Rydberg blockade on a king's graph with vacancies (22 atoms), at detuning Δ = −1

22 atoms sit on a square grid of spacing 1 (dots are empty):
  1  .  2  3  4
  5  6  7  8  .
  9 10 11 12 13
  . 14 15 16 17
 18 19 20 21 22
A radius of 1.6 blockades 57 pairs. No such pair may be doubly excited. In units of half the Rabi frequency, H = −Σ σˣᵢ − Δk on the allowed configurations, where k counts excited atoms and Δ = −1. Bound the lowest energy E₀.

Bounds, including those on Hψ/ψ, ⟨k⟩ and the cliques' levels, are rounded outwards (lower ones down, upper ones up). Widths come from the printed bounds.

Keeping the blockade only inside the cliques {1}, {2,3,7,8}, {4}, {5,6,9,10}, {11,12}, {13}, {14,15,19,20}, {16,17,21,22}, {18} enlarges the space, which can only lower the energy. Each clique is then a superatom whose drive grows as √size, with lowest level −(−1 + √(1 + 4×4))/2 > −1.562, −(−1 + √(1 + 4×2))/2 = −1 and −(−1 + √(1 + 4×1))/2 > −0.619, so E₀ ≥ −4×1.562 − 1 − 4×0.619 = −9.724.

Off-diagonal elements are ≤ 0, so E₀ ≥ min Hψ/ψ for any ψ > 0 (Barta). The N(k) configurations with k excitations leave at most F(k) atoms free to be excited. Take ψ = 0.47ᵏ. Then Hψ/ψ (last column) is lowest for an excited set that leaves the most free:
k | N | such a set | its free atoms | F | −k/0.47 + k − 0.47F ≥
0 | 1 | {} | {1…22} | 22 | −10.34
1 | 22 | {1} | {2,3,4,7…22} | 19 | −10.06
2 | 174 | {1,4} | {2,7,9…22} | 16 | −9.78
3 | 636 | {1,2,4} | {9…22} | 14 | −9.97
4 | 1151 | {1,2,4,9} | {11,12,13,15…22} | 11 | −9.69
5 | 1058 | {1,2,4,9,18} | {11,12,13,15,16,17,20,21,22} | 9 | −9.87
6 | 536 | {1,2,4,9,11,13} | {18…22} | 5 | −9.12
7 | 151 | {1,2,4,9,11,13,18} | {20,21,22} | 3 | −9.31
8 | 21 | {1,2,4,9,11,13,18,20} | {22} | 1 | −9.5
9 | 1 | {1,2,4,9,11,13,18,20,22} | {} | 0 | −10.15
So this ψ gives E₀ ≥ −10.34. From above, ψ = 0.4ᵏ weights the rows by N×0.16ᵏ, mostly k = 0 (8.0%), k = 1 (28.3%), k = 2 (35.8%), k = 3 (20.9%) and k = 4 (6.1%). The unrounded weights give ⟨k⟩ ≥ 1.916, so E₀ ≤ −(−1 + 2/0.4)⟨k⟩ ≤ −7.66.

Now let ψ be any function of k. Barta gives E₀ ≥ −9.85 if every ratio r(k) = ψ(k+1)/ψ(k) has F(k)r(k) ≤ 9.85 + k − k/r(k−1). Rounding each down:
  r(0) = 9.85/22 → 0.447
  r(1) = (9.85 + 1 − 1/0.447)/19 → 0.453
  r(2) = (9.85 + 2 − 2/0.453)/16 → 0.464
  r(3) = (9.85 + 3 − 3/0.464)/14 → 0.456
  r(4) = (9.85 + 4 − 4/0.456)/11 → 0.461
  r(5) = (9.85 + 5 − 5/0.461)/9 → 0.444
  r(6) = (9.85 + 6 − 6/0.444)/5 → 0.467
  r(7) = (9.85 + 7 − 7/0.467)/3 → 0.62
  r(8) = (9.85 + 8 − 8/0.62)/1 → 4.946
and finally 9.85 + 9 − 9/4.946 ≈ 17 ≥ 0. This is a tridiagonal eigenproblem with squared off-diagonals (k+1)F(k) = 22, 38, 48, 56, 55, 54, 35, 24, 9. Rayleigh's upper bound replaces F(k) by its mean (k+1)N(k+1)/N(k), giving 22, 2²×174/22 ≈ 31.6, 3²×636/174 ≈ 32.9, 4²×1151/636 ≈ 29.0, 5²×1058/1151 ≈ 23.0, 6²×536/1058 ≈ 18.2, 7²×151/536 ≈ 13.8, 8²×21/151 ≈ 8.90, 9²×1/21 ≈ 3.86.

Barta's and Rayleigh's bounds, each optimized separately, with parameters counted after symmetry and widths relative to the 7.892 that driving provably gains:
  ψ(k), from the two tridiagonal eigenvalues (9 parameters): [−9.8419, −7.6951], 27%
  a factor per excited atom (22 parameters): [−9.0385, −7.8772], 15%
  × a function of k (30 parameters, 0.5 s): [−8.4986, −7.8812], 7.8%
  × a factor per free atom (48 parameters, 1 s): [−7.9756, −7.8916], 1.1%
  × pair factors at distance 2 in the blockade graph (117 parameters, 25 s): [−7.9266, −7.8918], 0.44%
  eigenvector (all 3751 configurations): [−7.8921, −7.8920]

Eigenvectors also give E₀ ≥ −7.4194 at Δ = −1.25 and −8.4201 at −0.75. By concavity in Δ, the ground state's ⟨k⟩ lies between 4(7.892 − 7.4194) = 1.8904 and 4(8.4201 − 7.892) = 2.1124.